Delsarte–Yudin bounds for 35 particles on the sphere S² with the dome-shaped repulsion max(0, 1 − (r/1.1)²)²

N = 35 classical particles lie on the unit sphere in ℝ³, and r is the chord between two. The energy E sums max(0, 1 − (r/1.1)²)² over all 595 pairs, and E₀ is its minimum. Particles may coincide.

Bounds are rounded outwards (lower ones down, upper ones up). Gaps and the slack on the trial come from the printed bounds, and shares of the slack are rounded so that they add up.

Write max(0, 1 − (r/1.1)²)² as f(t), with t = x·y = 1 − r²/2. The zonal polynomials of S² are P₁ = t, P₂ = (3t² − 1)/2, P₃ = (5t³ − 3t)/2, P₄ = (35t⁴ − 30t² + 3)/8, P₅ = (63t⁵ − 70t³ + 15t)/8, … By the addition theorem, each structure factor S_k = 1 + (2/35) Σ_pairs P_k(t) is a sum of squares. For h = Σ c_k P_k,
E = 612.5 c₀ − 17.5 h(1) + Σ_pairs (f − h) + 17.5 Σ_(k≥1) c_k S_k,
so E₀ ≥ 612.5 c₀ − 17.5 h(1) if h ≤ f and c₁, c₂, … ≥ 0. Numerically f = 0.101 + 0.257 P₁ + 0.303 P₂ + 0.240 P₃ + 0.122 P₄ + 0.0190 P₅ − 0.0282 P₆ − 0.0245 P₇ − 0.00154 P₈ + … The negative P₆ term rules out h = f.

Linear programs find h, and interval arithmetic proves h ≤ f. The dual optimum (uncertified) gives a particle w partners at each contact point t, and its first negative S_k shows the least degree worth trying next. Up to degree 2 nothing beats h = 0 noticeably.
degree | t (w) with w ≥ 0.01 | f(t) | lower bound | next S_k ≤ −0.002 (k ≤ 30) | seconds
3 | −0.592 (16.9), 0.527 (17.1) | 0, 0.048 | 14.2 | S₄ = −11 | 0.05
4 | −1 (3.4), −0.376 (15.9), 0.532 (13.5), 1 (1.2) | 0, 0, 0.051, 1 | 33.26 | S₅ = −5.8 | 0.04
5 | −0.935 (4.2), −0.389 (14), 0.47 (14), 1 (1.8) | 0, 0, 0.015, 1 | 35.193 | S₈ = −4.4 | 0.05
8 | −1 (2.4), −0.741 (2.8), −0.377 (12.9), 0.466 (14), 1 (1.8) | 0, 0, 0, 0.014, 1 | 35.286 | S₉ = −2.5 | 0.06
11 | −0.986 (3.1), −0.485 (10.5), −0.285 (4.4), 0.461 (14.2), 1 (1.9) | 0, 0, 0, 0.012, 1 | 35.374 | S₁₄ = −0.26 | 0.07
15 | −1 (0.82), −0.98 (2.3), −0.483 (10.7), −0.28 (4.3), 0.461 (14.1), 1 (1.9) | 0, 0, 0, 0, 0.012, 1 | 35.375 | S₂₀ = −0.18 | 0.06
30 | −1 (1), −0.979 (2.1), −0.482 (10.7), −0.278 (4.2), 0.461 (14.1), 1 (1.9) | 0, 0, 0, 0, 0.012, 1 | 35.376 | – | 0.09

The best of 300 descents puts the particles on 12 sites, to within r = 0.02: 11 sites holding 3 and 1 site holding 2. Pairs of sites lie at t = −1 (×1), −1.000 (×5), −0.457 (×5), −0.455 (×5), −0.449 (×10), −0.443 (×5), −0.431 (×5), 0.443 (×15), 0.444 (×5), 0.453 (×5), 0.457 (×5). Its S_k start 0.018, 0.023, 0.028, 0.037, 0.057, 15, 0.011, 0.022. Its verified energy gives 35.376 ≤ E₀ ≤ 35.879. Random positions average 60.00, so the correlation energy (the amount that the upper bound saves) is 24.12. Relative to the correlation energy, the gap is 90% at degree 3, 11% at 4, 2.8% at 5, 2.5% at 8, 2.1% at 11, 2.1% at 15 and 2.1% at 30.

A short certificate is exactly
h = 0.0863 + 0.2278 P₁ + 0.2808 P₂ + 0.2329 P₃ + 0.1269 P₄ + 0.0353 P₅ + 0.0059 P₈ + 0.004 P₉,
with h ≤ f proved on 18 subintervals. It has h(1) = 0.9999 against f(1) = 1, so E₀ ≥ 35.360. Its slack on the trial is 0.519. From unrounded values, the S_k supply 81.2% of that, including S₁ (13.6%), S₂ (21.6%), S₃ (22.3%), S₄ (15.9%) and S₅ (6.8%). The table shares out the rest, assigning the trial's pairs to the nearest local minimum of f − h.
t | P₁, P₂, P₃, P₄, P₅, P₈, P₉ | f | h | pairs | share of slack
−0.986 | −0.986, 0.958, −0.917, 0.864, −0.8, 0.555, −0.461 | 0 | −0.00003 | 51 | 1.0%
−0.494 | −0.494, −0.134, 0.44, −0.28, −0.103, −0.09, 0.272 | 0 | −0.00002 | 255 | 2.0%
−0.287 | −0.287, −0.376, 0.371, 0.096, −0.347, −0.22, −0.096 | 0 | −0.00005 | 0 | 0%
0.461 | 0.461, −0.181, −0.447, −0.224, 0.171, −0.172, −0.271 | 0.01190 | 0.01189 | 255 | 15.2%
1 | 1, 1, 1, 1, 1, 1, 1 | 1.00000 | 0.99990 | 34 | 0.6%

The same h gives E₀ ≥ 0.04315N² − 0.49995N for every N.
N | lower | trial's sites × occupancy | upper
33 | 30.49 | 9×3 + 3×2 | 31.61
34 | 32.883 | 10×3 + 2×2 | 33.742
35 | 35.360 | 11×3 + 1×2 | 35.879
36 | 37.9242 | 12×3 | 38.0111
37 | 40.574 | 1×4 + 11×3 | 41.108

Must particles come close? If all pairs have r ≥ r₀, h ≤ f is only needed there, and degree 30 gives E ≥ 35.385 for r₀ = 0.02, E ≥ 35.441 for r₀ = 0.05 and E ≥ 35.932 for r₀ = 0.1. The last exceeds the upper bound, so every ground state has a pair with r < 0.1.